⁹⁶Ag in the p1/2–g9/2 shell model with a Gaussian force

⁹⁶Ag is modelled as nine protons and eleven neutrons outside an inert ⁷⁶Sr core, in the finite basis of the orbits 1p1/2 and 0g9/2 at ε = 0 and 0.9 MeV. They interact only through the force v exp(−r₁₂²/(0.6 b)²), for oscillator orbitals of length b, with v = −72, −48, −12 and 30 MeV in triplet-even, singlet-even, triplet-odd and singlet-odd states. Bound the ground-state energy E, the lowest of 208 levels.

After allowing for any numerical error, bounds are rounded outwards (lower ones down, upper ones up). Gaps come from the printed numbers.

Diagonal elements of the interaction V, in MeV:
p1/2–p1/2, J = 0, 1: −0.58, −0.96
p1/2–g9/2, J = 4, 5: −0.76, −0.43 (T = 0) and −0.06, −0.28 (T = 1)
g9/2–g9/2, J = 0…9: −1.32, −0.73, −0.46, −0.42, −0.24, −0.38, −0.17, −0.50, −0.12, −1.19
Between J = 0 pairs in p1/2, g9/2, V ≈ [−0.58, −0.39; −0.39, −1.32].

Average over all determinants of protons (p1/2)² (g9/2)⁷, neutrons (p1/2)² (g9/2)⁹. Pair counts times means of the unrounded V, isospin 0 then 1, are 3·(−0.95706) + 3·(−0.57606) for p1/2–p1/2, 16·(−0.57988) + 48·(−0.17881) for p1/2–g9/2 and 34.65·(−0.71756) + 85.35·(−0.22116) for g9/2–g9/2. With Σε = 14.4, this centroid gives E ≤ −51.79.

H is the sum over 190 pairs of V + (ε₁ + ε₂)/19, whose lowest eigenvalues, with their (J, T), are at least −1.413 (0⁺, 1), −1.180 (1⁺, 0), −1.095 (9⁺, 0), −0.711 (4⁻, 0), −0.409 (7⁺, 0), −0.408 (1⁺, 0), −0.394 (0⁺, 1), −0.388 (5⁻, 0) and −0.362 (2⁺, 1). So E ≥ 190·(−1.413) ≥ −268.47. By Yang's bound one pair state holds at most 20·6/(2·24) = 5/2 pairs, so filling the multiplets gives E ≥ (15/2)·(−1.413) + (15/2)·(−1.180) + (95/2)·(−1.095) + (45/2)·(−0.711) + (75/2)·(−0.409) + (15/2)·(−0.408) + (15/2)·(−0.394) + (55/2)·(−0.388) + 25·(−0.362) ≥ −128.53.

Minimizing ⟨H⟩ over two-body density matrices that obey necessary conditions gives a lower bound. Coupled to good angular momentum, the matrix has 18 entries, with ⟨T²⟩ ≥ 2. D, Q and G require ⟨O†O⟩ ≥ 0 for O = aa, a†a† and a†a, and T1 and T2 require ⟨O†O + OO†⟩ ≥ 0 for a†a†a† and a†a†a, in blocks labelled by the rank, parity and isospin of O. Where a row's optimum clearly violates a block not yet imposed, one is named. The last row gives up isospin averaging, to fix exactly Z = 9 valence protons.
conditions | blocks, largest size | E ≥ | gap | violated eigenvalue | time
D | 14, 2 | −268.45 | 13111% | G(1⁺, 0): −16 | 8 ms
DQ | 28, 2 | −58.29 | 296% | G(1⁺, 0): −0.37 | 20 ms
DG | 38, 2 | −56.31 | 176% | Q(1⁺, 0): −0.12 | 20 ms
DQG | 52, 2 | −55.16 | 105% | T2(11/2⁺, 1/2): −0.057 | 30 ms
+T1 | 93, 5 | −55.16 | 105% | T2(11/2⁺, 1/2): −0.057 | 80 ms
+T2 | 140, 16 | −54.78 | 82% | – | 0.2 s
+sharp Z | 156, 32 | −54.08 | 40% | – | 0.5 s
From above, Hartree–Fock (0.1 s) gives −53.06 and diagonalization in the better parity sector (116 states, 0.1 s) gives −53.43. So −54.08 ≤ E ≤ −53.43 MeV, with the lower bound from the +sharp Z row, whose own certificate isn't printed. Gaps to that upper bound are shares of 1.64 MeV, the trial state's gain below the centroid.

In the trial state, the DQG certificate's squares make up its gap of 1.73 MeV (G 87%, Q 13%). Of its 24 G blocks, these matter most. Listed, from unrounded values, are the lowest eigenvalue at the DQ optimum, the MeV lost if the block is dropped, its squares' value in the trial state, and the main transitions in its leading square.
block | eigenvalue | loss | value | transitions
(9⁺, 0) | −0.37 | 0.23 | 0.85 | 100% g9/2→g9/2
(5⁻, 0) | −0.23 | 0.16 | 0.10 | 83% g9/2→p1/2, 17% p1/2→g9/2
(1⁺, 0) | −0.37 | 0.090 | 0.10 | 53% g9/2→g9/2, 47% p1/2→p1/2
(5⁺, 0) | −0.37 | 0.040 | 0.33 | 100% g9/2→g9/2
(7⁺, 0) | −0.37 | 0.013 | 0.11 | 100% g9/2→g9/2

The orbits' occupations (uncertified), and the number of pairs in the fullest J = 0 isotriplet, with I the total spin:
optimum | p1/2 | g9/2 | pairs | ⟨I²⟩
DQ | 3.69 | 16.31 | 7.95 | −183.2
DQG | 3.84 | 16.16 | 3.83 | 8.0
+T1 | 3.84 | 16.16 | 3.83 | 8.0
+T2 | 3.88 | 16.12 | 3.64 | 0.8
Hartree–Fock | 4.00 | 16.00 | 3.00 | 81.0
diagonalization | 3.96 | 16.04 | 2.97 | 72.0

With ⟨H⟩ ≤ −53.43 added, the last rung proves that the lowest state has, on average, 2.90 to 4.00 nucleons in p1/2 and 15.99 to 17.10 in g9/2.